Bounds from closed walks for the Hubbard model of poly(vinylidene o-phenylene)

An infinite chain of C8H6 units is modelled by one π orbital on each of the sites A, B, C, D, E, F, G, L (carbon). Each cell's bonds, with the far end's cell offset in brackets, are of six types:
  α: A–B, with t = 2.6
  β: C–D, with t = 2.4
  γ: C–L, D–E, with t = 2.4
  δ: E–F, G–L, with t = 2.4
  ζ: F–G, with t = 2.4
  θ: A–C, D–A(1), with t = 2.2
Coordination numbers are 3 for A, C and D, 1 for B, and 2 for E, F, G and L.

  H = −Σ_bonds t T_ij + Σ_sites U d_i,

with T_ij = Σ_σ (c†_iσ c_jσ + h.c.), n_i = n_i↑ + n_i↓ and d_i = n_i↑ n_i↓. Here U = 4. Energies are in eV. There is n = 1 electron per site, and e is the ground-state energy per site. What do closed walks prove about e and ⟨d⟩?

Bounds are rounded outwards (lower ones down, upper ones up). Gaps come from the printed bounds, as does the percentage after “at least”, which is rounded down.

The Langer–Mattis bound. The lattice is bipartite, so averaging over particle–hole conjugation makes every ⟨n_iσ⟩ = ½. Then b_iσ = (2n_i,−σ − 1)c_iσ has {b, b†} = 1 and ⟨{c, b†}⟩ = 0, so c and b obey Pauli's principle as two orbitals would. Since d = (c†b + b†c)/4 + n_σ/2, H is quadratic in them apart from U/4 per site, and a level ε of the hopping matrix gives the block [[ε, 0.5], [0.5, 0]] for each spin. Filling the negative levels gives
  e ≥ 1 − avg √(ε² + 1),
where avg is the mean over that matrix's spectrum. The Fermi sea in a staggered magnetic field ±Δ has ⟨d_i⟩ = ¼ − m_i², m_i being its staggered shift of ⟨n_i↑⟩. With |U|m² ≥ 2Δm − Δ²/|U|,
  e ≤ 1 + Δ²/4 − avg √(ε² + Δ²).

Let w count the walks of j steps to each site, weighted by the product of their t. Then Σw², averaged over the start, is M_2j = avg ε^2j.
  From A, by j:
    1: 2.6 on B; 2.2 on D(−1), C. Σw² = 16.44.
    2: 16.44 on A; 5.28 on C(−1), E(−1), D, L. Σw² = 381.7872.
    3: 61.512 on D(−1), C; 42.744 on B; 12.672 on F(−1), L(−1), E, G; 11.616 on A(−1), A(1). Σw² ≈ 10307.
  From B, by j:
    1: 2.6 on A. Σw² = 6.76.
    2: 6.76 on B; 5.72 on D(−1), C. Σw² = 111.1344.
    3: 42.744 on A; 13.728 on C(−1), E(−1), D, L. Σw² ≈ 2580.9.
  From C (and likewise D), by j:
    1: 2.4 on D, L; 2.2 on A. Σw² = 16.36.
    2: 16.36 on C; 5.76 on E, G; 5.72 on B; 5.28 on A(1); 4.84 on D(−1). Σw² = 418.0272.
    3: 64.704 on D; 61.512 on A; 53.088 on L; 27.648 on F; 13.728 on B(1); 11.616 on C(−1), E(−1), C(1). Σw² ≈ 12146.
  From E (and likewise L), by j:
    1: 2.4 on D, F. Σw² = 11.52.
    2: 11.52 on E; 5.76 on C, G; 5.28 on A(1). Σw² = 226.944.
    3: 53.088 on D; 41.472 on F; 27.648 on L; 13.728 on B(1); 12.672 on A; 11.616 on C(1). Σw² ≈ 5786.6.
  From F (and likewise G), by j:
    1: 2.4 on E, G. Σw² = 11.52.
    2: 11.52 on F; 5.76 on D, L. Σw² = 199.0656.
    3: 41.472 on E, G; 27.648 on C; 12.672 on A(1). Σw² ≈ 4364.8.
Carried on to j = 6, this gives M_2 = (16.44 + 6.76 + 2 × 16.36 + 2 × 11.52 + 2 × 11.52)/8 = 12.75, M_4 = (381.7872 + 111.1344 + 2 × 418.0272 + 2 × 226.944 + 2 × 199.0656)/8 = 272.6244, M_6 ≈ 7185.4, M_8 ≈ 207090, M_10 ≈ 6242300 and M_12 ≈ 193040000. Numbers marked ≈ are rounded from exact fractions, which the later steps use.

In x = ε², the square root has negative even derivatives and positive odd ones. So Gauss's quadrature overestimates its mean, and Radau's, with an extra node at x = 0, underestimates it.
  One Gauss node, at M_2: e ≥ 1 − √(12.75 + 1) ≥ −2.7081.
  One Radau node, at M_4/M_2 ≈ 21.382 with weight M_2²/M_4 ≈ 0.59629, and Δ = 1.1: 1 + 0.3025 − (0.40371) × 1.1 − (0.59629)√(21.382 + 1.21) gives e ≤ −1.9758.
More nodes are zeros of the orthogonal polynomials P_(j+1) = εP_j − a_j P_(j−1), with a_j = 12.75, 366873/42500, ≈12.321, ≈5.7147, ≈11.084, ≈5.6002. An equation with ≈ has rounded coefficients, and the nodes solve the exact one. Each sum is of weight × square root, and its bound is certified from unrounded values.
  Gauss, to M_6: x² − 33.703x + 157.09 ≈ 0 at 5.58728 and 28.11594; 0.68206 × 2.56657 + 0.31794 × 5.39592 ≈ 3.46613, so e ≥ −2.4662.
  Radau, to M_8, Δ = 0.65: x² − 39.418x + 279.28 ≈ 0 at 9.261067 and 30.156811; 0.176632 × 0.650000 + 0.578115 × 3.111843 + 0.245253 × 5.529856 ≈ 3.270028, so e ≤ −2.1644.
  Gauss, to M_10: x³ − 50.502x² + 652.85x − 1741.2 ≈ 0 at 3.59631, 15.33679 and 31.56878; 0.48337 × 2.14390 + 0.32638 × 4.04188 + 0.19025 × 5.70691 ≈ 3.44123, so e ≥ −2.4413.
  Radau, to M_12, Δ = 0.41: x³ − 56.102x² + 873.6x − 3305.2 ≈ 0 at 5.59070, 18.42594 and 32.08542; 0.08358 × 0.41000 + 0.50106 × 2.39975 + 0.24731 × 4.31208 + 0.16805 × 5.67922 ≈ 3.25750, so e ≤ −2.2154.
Walks of 16 steps give −2.4375 ≤ e ≤ −2.2374, and of 24 steps give −2.4360 ≤ e ≤ −2.2515, and of 32 steps give −2.4360 ≤ e ≤ −2.2531, in <0.1 s. By Radau's rule the lower formula is at most −2.4359.

Anderson's bound instead spreads one cell of H − μN over equivalent terms of an operator h on the sites A0 C0 D0 F0 G0 L0 (I) and C0 D0 E0 A1 B1 C1 (II), numbered from 1, and takes its lowest level over all particle numbers. Sites are named by position, so B1 is site B of cell 1. The best weights, at μ = 2, round to
  h on I = −2.2 T_23 − 4.59 T_26 − 4.8 T_56 − 2.4 T_45 − 1.68 T_12 + 7.41 d_2 + 8 d_6 − 0.41 d_4 + 8.41 d_5 − 3.7 n_2 − 4 n_6 + 0.21 n_4 − 4.21 n_5.
  h on II = −2.6 T_45 − 0.2 T_12 − 0.21 T_23 − 1.47 T_24 − 1.25 T_46 + 4 d_4 + 4 d_5 + 0.79 d_2 − 0.2 d_6 − 2 n_4 − 2 n_5 − 0.4 n_2 + 0.1 n_6.
With 0, 1, 2, … electrons the lowest levels are about 0.00, −10.94, −19.80, −23.57, −26.003, −26.003, −26.003, −26.001, −25.998, −23.56, −19.79, −10.92, 0.01 on I; 0.00, −5.02, −8.69, −9.23, −9.482, −9.484, −9.484, −9.484, −9.482, −9.23, −8.70, −5.03, −0.01 on II. The proved minima give e ≥ [−26.0034 − 9.4841 + 2 × 8]/8 ≥ −2.4360. A separate certificate, not shown, has less rounded coefficients, and its own minima over all particle numbers give −2.4356.
Below, U varies, and the best bounds' gap is relative to |upper bound|.
U | Langer–Mattis | cluster | upper bound | gap
1 | −3.0159 | −3.0613 | −3.0030 | 0.43%
2 | −2.8014 | −2.8373 | −2.7531 | 1.8%
4 | −2.4360 | −2.4356 | −2.2531 | 8.1%
8 | −1.9008 | −1.8039 | −1.4220 | 27%
16 | −1.2790 | −1.0774 | −0.7715 | 40%
The cluster is better at U = 4, 8 and 16. At large U the two formulas tend to −25.5/|U| and −12.75/|U|.

At U = 4, a matrix-product state of bond dimension 100 improves the upper bound to −2.3700, so at least 63% of the gap between the two 32-step bounds lies on the upper side. Thus −2.4356 ≤ e ≤ −2.3700 eV. The lower bound comes from the separate certificate for the cluster. Since e is concave in U with slope ⟨d⟩, the chord to U = 8 gives ⟨d⟩ ≥ (−1.8039 + 2.3700)/4 ≥ 0.141, and that to U = 1 gives ⟨d⟩ ≤ (−2.3700 + 3.0159)/3 ≤ 0.216. Uncertified, the lower formula's slope is 0.164, and the best trial state has 0.192.